When does a Dirac level dive? Critical couplings of a Coulomb field with a conical cap

In the continuum in three dimensions (ħ = c = 1, unit mass), the radial Dirac equations are G′ + κG/r = (1 + E − V)F and F′ − κF/r = (1 − E + V)G. Here V = −ζf, with f = (2 − r) for r < 1 and 1/r beyond. For κ = −1, 1 and −2, bound the ζ at which the lowest level reaches the lower continuum, E = −1. Errors are relative to that ζ.

Bounds are rounded outwards (lower ones down, upper ones up). Errors come from the printed numbers.

At E = −1, eliminating F leaves the form ∫[(G′ + κG/r)²/(ζf) + (2 − ζf)G²] dr, which is positive until the level dives. Completing the square with any y(r) gives ζ ≥ inf L, where L = (2 + y′ − 2κy/r)/((1 + y²)f). Setting the form to zero for a trial G, with averages in G², gives ζ ≤ (1 + √(1 + PK))/P, with P = ⟨f⟩ and K = ⟨(G′/G + κ/r)²/f⟩. From a simple start, and with coefficients from convex optimization, each step adds the term that does best and can be rounded and proved in interval arithmetic, with near ties going to the shorter formula. A few of the others, picked by rank, are compared with it, using unrounded and uncertified optima. The tables give L at a few radii, the lower bound's error, and the time to round and prove it. Errors are measured from the middle of a validated node count's interval.

Take κ = −1.
1. With y = 0.6, L = (2 + 1.2/r)/(1.36f) ≥ 2.09, tightest at r ≈ 0.65.
2. Adding r/√(4 + r²) removes 89% of the error. That gain would be 96% as large with e^(−0.5r) and 37% with r/(1 + r²). With y = 0.009 + 1.8r/√(4 + r²), y′ + 2y/r = 0.018/r + 3.6(6 + r²)/(4 + r²)^(3/2) and L ≥ 2.521, tightest at r ≈ 0.79.
3. Adding r/(1 + r²) removes 57% of the error. That gain would be 97% as large with r/√(1 + r²) and 58% with r/(0.2 + r). With y = 0.04 + 2.05r/√(4 + r²) − 0.234r/(1 + r²), y′ + 2y/r = 0.08/r + 4.1(6 + r²)/(4 + r²)^(3/2) − 0.234(3 + r²)/(1 + r²)² and L ≥ 2.55, tightest at r ≈ 0.27 and 0.78.
4. Adding r e^(−0.5r) removes 37% of the error. That gain would be 59% as large with e^(−r) and 19% with r/(0.04 + r²). The constant drops out. With y = 0.5r/√(4 + r²) − r/(1 + r²) + 1.855r e^(−0.5r), y′ + 2y/r = (6 + r²)/(4 + r²)^(3/2) − (3 + r²)/(1 + r²)² + 0.9275(6 − r)e^(−0.5r) and L ≥ 2.558, tightest at r ≈ 0.33 and 0.83.
A node count gives 2.5716 < ζ < 2.5717.
step | L(0.1) | L(0.36) | L(0.67) | L(1.1) | L(2) | error | time
1 | 5.42 | 2.39 | 2.10 | 2.50 | 3.82 | 19% | 8 ms
2 | 2.541 | 2.576 | 2.531 | 2.612 | 2.724 | 2.0% | 40 ms
3 | 2.687 | 2.555 | 2.555 | 2.618 | 2.568 | 0.84% | 90 ms
4 | 2.606 | 2.559 | 2.565 | 2.600 | 2.576 | 0.53% | 0.1 s
G = r e^(−1.9r) has P ≈ 1.25056 and K = ⟨1.9²/f⟩ ≈ 3.24452, so ζ ≤ 2.598 (1.0%). G = r^(3/2) e^(−2.7r) has P ≈ 1.27977 and K = ⟨(0.5/r − 2.7)²/f⟩ ≈ 3.40750, so ζ ≤ 2.591 (0.75%).

Take κ = 1.
1. With y = −0.6, L = (2 + 1.2/r)/(1.36f) ≥ 2.09, tightest at r ≈ 0.65.
2. Adding 1/√r removes 96% of the error. That gain would be 97% as large with 1/(0.2 + r). With y = 1.7 − 1.79/√r, y′ − 2y/r = −3.4/r + 4.475/r^(3/2) and L ≥ 3.041, tightest at r ≈ 0.29 and 0.92.
3. Adding 1/(0.2 + r) removes 60% of the error. That gain would be 90% as large with r/√(0.25 + r²). With y = 2.6 − 3.954/√r + 1.5043/(0.2 + r), y′ − 2y/r = −5.2/r + 9.885/r^(3/2) − 7.5215(2 + 15r)/(r(1 + 5r)²) and L ≥ 3.067, tightest at r ≈ 0.16, 0.80 and 2.1.
A node count gives 3.08412 < ζ < 3.08413.
step | L(0.1) | L(0.37) | L(0.68) | L(1.1) | L(2) | error | time
1 | 5.42 | 2.37 | 2.10 | 2.50 | 3.82 | 32% | 5 ms
2 | 3.454 | 3.061 | 3.089 | 3.067 | 3.167 | 1.4% | 50 ms
3 | 3.077 | 3.072 | 3.072 | 3.131 | 3.070 | 0.56% | 0.1 s
G = r² e^(−2.5r) has P ≈ 1.06626 and K = ⟨(3/r − 2.5)²/f⟩ ≈ 4.04244, so ζ ≤ 3.100 (0.51%). G = r⁴ e^(−9.2√r) has P ≈ 1.06685 and K = ⟨(5/r − 4.6/√r)²/f⟩ ≈ 4.01484, so ζ ≤ 3.0919 (0.25%).

Take κ = −2.
1. With y = 0.7, L = (2 + 2.8/r)/(1.49f) ≥ 3.07, tightest at r ≈ 0.78.
2. Adding r/√(4 + r²) removes 86% of the error. That gain would be 95% as large with e^(−0.5r). With y = 0.002 + 1.9r/√(4 + r²), y′ + 4y/r = 0.008/r + 7.6(5 + r²)/(4 + r²)^(3/2) and L ≥ 3.492, tightest at r ≈ 0.86.
3. Adding ln(1 + 2r) removes 58% of the error. That gain would be 99% as large with 1/(2 + r). With y = 0.14 + 3.6r/√(4 + r²) − 0.8254 ln(1 + 2r), y′ + 4y/r = 0.56/r + 14.4(5 + r²)/(4 + r²)^(3/2) − 1.6508(2 ln(1 + 2r)/r + 1/(1 + 2r)) and L ≥ 3.531, tightest at r ≈ 0.37, 0.81 and 2.1.
A node count gives 3.55919 < ζ < 3.55920.
step | L(0.3) | L(0.51) | L(0.8) | L(1.2) | L(2) | error | time
1 | 4.47 | 3.37 | 3.08 | 3.49 | 4.56 | 14% | 8 ms
2 | 3.649 | 3.603 | 3.497 | 3.591 | 3.577 | 1.9% | 50 ms
3 | 3.547 | 3.543 | 3.533 | 3.618 | 3.533 | 0.79% | 80 ms
G = r² e^(−2.8r) has P ≈ 1.14673 and K = ⟨2.8²/f⟩ ≈ 7.52698, so ζ ≤ 3.579 (0.56%). G = r^(5/2) e^(−3.5r) has P ≈ 1.16910 and K = ⟨(0.5/r − 3.5)²/f⟩ ≈ 7.74731, so ζ ≤ 3.5680 (0.25%).

The local and trial bounds alone prove that κ = −1 dives before κ = 1, and prove that κ = 1 dives before κ = −2.